Casimir bounds for Cr₁₄ as a hexagonal trapezohedron

All 14 sites are Cr³⁺ (s = 3/2). H = Σ J Sᵢ·Sⱼ over 24 bonds (model values, cm⁻¹):
J = 10 on 1–2, 1–12, 2–3, 3–4, 4–5, 5–6, 6–7, 7–8, 8–9, 9–10, 10–11, 11–12
J = 4 on 1–13, 2–14, 3–13, 4–14, 5–13, 6–14, 7–13, 8–14, 9–13, 10–14, 11–13, 12–14
Bound E₀, the lowest of its 2.7×10⁸ energies, by splitting H into solvable pieces.

Bounds, including those in the coupled state's steps, are rounded outwards (lower ones down, upper ones up). Gaps, the slack and its shares come from the printed numbers.

If H is a sum of pieces, E₀ is at least the sum of their lowest eigenvalues. S(A) sums the spins on the sites A, so S(A)² = Σ s(s+1) + 2Σ Sᵢ·Sⱼ. Two such spins of sizes a and b, coupled to c (written a ⊗ b → c), have S(A)·S(B) = [c(c+1) − a(a+1) − b(b+1)]/2. Images are under the 24 symmetries generated by (2 12)(3 11)(4 10)(5 9)(6 8) and (1 2 3 4 5 6 7 8 9 10 11 12)(13 14).

Minimizing each bond, E₀ ≥ −12×10×(3/2)×(3/2 + 1) − 12×4×(3/2)×(3/2 + 1) = −630. That would need S₁₃·S(1,3,5,7,9,11) = −6×3.75 = −22.5, below its minimum −15.

A star is a site with some of its neighbours. A linear program shares the couplings among stars:
  4 S₁·S(2,12,13) ≥ −4×(3/2)×(9/2 + 1) = −33 [12 images]
  S₁·S(2,12) ≥ −(3/2)×(3 + 1) = −6 [12 images]
Pairs in several pieces get their full J: 2×4 + 2×1 = 10 on 1–2 (and pairs equivalent by symmetry). So E₀ ≥ −12×33 − 12×6 = −468. Bicliques such as S(1,3)·S(2,13) gain nothing.

Any state's mean energy bounds E₀ from above. A collinear state with 2, 4, 6, 8, 10, 12, 13 down satisfies every bond and gives −12×22.5 − 12×9 = −378. In a coupled state Sᵢ acts as gᵢS(A) (projection theorem), with g = 1 at first. Joining A to B adds the energy K times the product S(A)·S(B), where K = Σ J gᵢgⱼ over the bonds between them:
  Align S(6,8,13) to 9/2: g = 1/3.
  Align S(9,11,14) to 9/2: g = 1/3.
  S(9,11,14) with S₁₀, 9/2 ⊗ 3/2 → 3: product (12 − 24.75 − 3.75)/2 = −8.25, K = 2×10×(1/3) + 4×(1/3) = 8, energy −66; g scales by (24.75 − 8.25)/12 = 11/8 and −3/8.
  S₁ with S(9,10,11,14), 3/2 ⊗ 3 → 9/2: product (24.75 − 3.75 − 12)/2 = 4.5, K = 0, energy 0; g scales by (3.75 + 4.5)/24.75 = 1/3 and 2/3.
  S(1,9,10,11,14) with S₁₂, 9/2 ⊗ 3/2 → 3: product (12 − 24.75 − 3.75)/2 = −8.25, K = 10×(1/3) + 10×(11/36) + 4×(11/36) = 137/18, energy −1507/24; g scales by (24.75 − 8.25)/12 = 11/8 and −3/8.
  S(1,9,10,11,12,14) with S₃, 3 ⊗ 3/2 → 9/2: product (24.75 − 12 − 3.75)/2 = 4.5, K = 0, energy 0; g scales by (12 + 4.5)/24.75 = 2/3 and 1/3.
  S(1,3,9,10,11,12,14) with S₂, 9/2 ⊗ 3/2 → 3: product (12 − 24.75 − 3.75)/2 = −8.25, K = 10×(11/36) + 10×(1/3) + 4×(121/432) = 811/108, energy −8921/144; g scales by (24.75 − 8.25)/12 = 11/8 and −3/8.
  S(6,8,13) with S₇, 9/2 ⊗ 3/2 → 3: product (12 − 24.75 − 3.75)/2 = −8.25, K = 2×10×(1/3) + 4×(1/3) = 8, energy −66; g scales by (24.75 − 8.25)/12 = 11/8 and −3/8.
  S(1,2,3,9,10,11,12,14) with S₅, 3 ⊗ 3/2 → 9/2: product (24.75 − 12 − 3.75)/2 = 4.5, K = 0, energy 0; g scales by (12 + 4.5)/24.75 = 2/3 and 1/3.
  S(1,2,3,5,9,10,11,12,14) with S₄, 9/2 ⊗ 3/2 → 3: product (12 − 24.75 − 3.75)/2 = −8.25, K = 10×(11/36) + 10×(1/3) + 4×(1331/5184) = 9611/1296, energy < −61.18; g scales by (24.75 − 8.25)/12 = 11/8 and −3/8.
  S(1…5,9,10,11,12,14) with S(6,7,8,13), 3 ⊗ 3 → 0: product (0 − 12 − 12)/2 = −12, K > 8.6242, energy < −103.49.
So E₀ ≤ −2×66 − 1507/24 − 8921/144 − 61.18 − 103.49 < −421.41, with S = 0.

method | certified E₀ | relative gap to −445.63
24 bonds | ≥ −630.00 | 41%
+ 162 stars | ≥ −468.00 | 5.0%
+ 12 bicliques | ≥ −468.00 | 5.0%
+ mixtures of S(A)², S(B)², S(A)·S(B) on pairs, ≤ 6 connected sites, stars or bicliques (0.1 s) | ≥ −468.00 | 5.0%
SDP, ⟨O†O⟩ ≥ 0 for O linear in the spins (9 moments, <0.1 s) | ≥ −630.01 | 41%
SDP, O quadratic (231 moments, 0.4 s) | ≥ −447.24 | 0.36%
collinear | ≤ −378.00 | 15%
coupled | ≤ −421.41 | 5.4%
matrix-product state (80 multiplets kept, S = 0, 2 s) | ≤ −445.63 | 0

Uncertified ⟨Sᵢ·Sⱼ⟩, averaged over images, in the matrix-product state (coupled state in brackets): −2.77 (−2.61) on 1–2, −2.35 (−2.26) on 1–13. The last split's slack, −445.63 + 468 = 22.37, divides among its pieces by how far their means in that state (from unrounded correlations) exceed their minima:
piece | mean | minimum | share with images
4 S₁·S(2,12,13) | −31.59 | −33 | 76%
S₁·S(2,12) | −5.546 | −6 | 24%